An electron in a layer with an electric field: Temple and Lehmann bounds

In effective atomic units, H = −½ d²/dz² + 5z acts in the 1D continuum region 0 < z < 1, with ψ = 0 on both walls. The electric force is 5, towards the left wall. Enclose E, the lowest level.

Bounds, including intermediate ones, are rounded outwards (lower ones down, upper ones up). Gaps and percentages come from the printed numbers.

If E < ρ ≤ E₂, the second level, then (H − E)(H − ρ) ≥ 0. That gives Temple's E ≥ ⟨H⟩ − variance/(ρ − ⟨H⟩) whenever ⟨H⟩ < ρ. Since 5z ≥ 0, and the second level without it is at least 19.73, E₂ ≥ 19.73. Rounding down, take ρ = 19.

Put z = x and write ψ = f(x). On 0 < x < 1,
  Hf = [−f″ + 10x f]/2.
The measure is dx, and f needs f(0) = 0 and f(1) = 0. The first three basis functions are
  f₁ = x − x²,  Hf₁ = 1 + 5x² − 5x³
  f₂ = x² − x³,  Hf₂ = −1 + 3x + 5x³ − 5x⁴
  f₃ = x³ − x⁴,  Hf₃ = −3x + 6x² + 5x⁴ − 5x⁵
i, j | ⟨fᵢ, fⱼ⟩ | ⟨fᵢ, Hfⱼ⟩ | ⟨Hfᵢ, Hfⱼ⟩
1, 1 | 1/30 | 1/4 | 29/14
1, 2 | 1/60 | 11/84 | 69/56
2, 2 | 1/105 | 27/280 | 403/252
1, 3 | 1/105 | 67/840 | 64/63
2, 3 | 1/168 | 22/315 | 743/504
3, 3 | 1/252 | 143/2520 | 11141/6930

Alone, f₁ has ⟨H⟩ = 15/2 ≈ 7.5000 and variance 5.893. Subtracting 5.893/11.5 ≈ 0.5124 gives E ≥ 6.987.
The 2×2 secular equation 14ε² − 434ε + 2455 = 0 has roots 7.4444 and 23.556 (rounded up), so E ≤ 7.4444. Lehmann's vector, which maximizes the Temple bound, is near
  f = 5f₁ − f₂ = 5x − 6x² + x³,
  Hf = 6 − 3x + 25x² − 30x³ + 5x⁴,
with ⟨H⟩ = 4231/568 ≈ 7.449 and variance 5.241. Subtracting 5.241/11.55 ≈ 0.454 gives E ≥ 6.995.
The 3×3 secular equation 12ε³ − 1014ε² + 21956ε − 111669 = 0 has roots 7.3842, 23.509 and 53.608 (rounded up), so E ≤ 7.3842. Lehmann's vector is near
  f = 7f₁ + 6f₂ − 7f₃ = 7x − x² − 13x³ + 7x⁴,
  Hf = 1 + 39x − 7x² − 5x³ − 65x⁴ + 35x⁵,
with ⟨H⟩ = 39863/5386 ≈ 7.4012 and variance 0.4117. Subtracting 0.4117/11.60 ≈ 0.0355 gives E ≥ 7.3657.

More polynomials close the gap, which is given relative to Δ = E₂ − E ≈ 14.9:
functions | Ritz upper | Temple with Ritz's vector | Lehmann lower | gap/Δ | seconds
1 | 7.51 | 6.98 | 6.98 | 0.036 | 0.002
2 | 7.45 | 6.97 | 7.00 | 0.030 | 0.002
3 | 7.385 | 7.328 | 7.367 | 0.0012 | 0.003
4 | 7.38009 | 7.37891 | 7.37953 | 3.8e-5 | 0.005
6 | 7.3800497 | 7.3800456 | 7.3800479 | 1.2e-7 | 0.006
8 | 7.3800496355 | 7.3800496207 | 7.3800496301 | 3.6e-10 | 0.01

The lower bound that each floor gives, with three functions (the last is min Hψ/ψ for a polynomial with one node):
floor | ρ | Lehmann
potential's minimum | 19.73 | 7.3704
local energy | 22.2 | 7.3788
At ρ = 19, raising the lower bound from 7.367 to 7.3800496301 closes 72% of the 3-function gap.

Local-energy bounds on the same level with ∂ψ/∂z = −σψ at z = 1:
σ | lower | upper
0 | 4.633 | 4.634
1 | 5.261 | 5.262
10 | 6.753 | 6.754
∞ (ψ = 0) | 7.380 | 7.381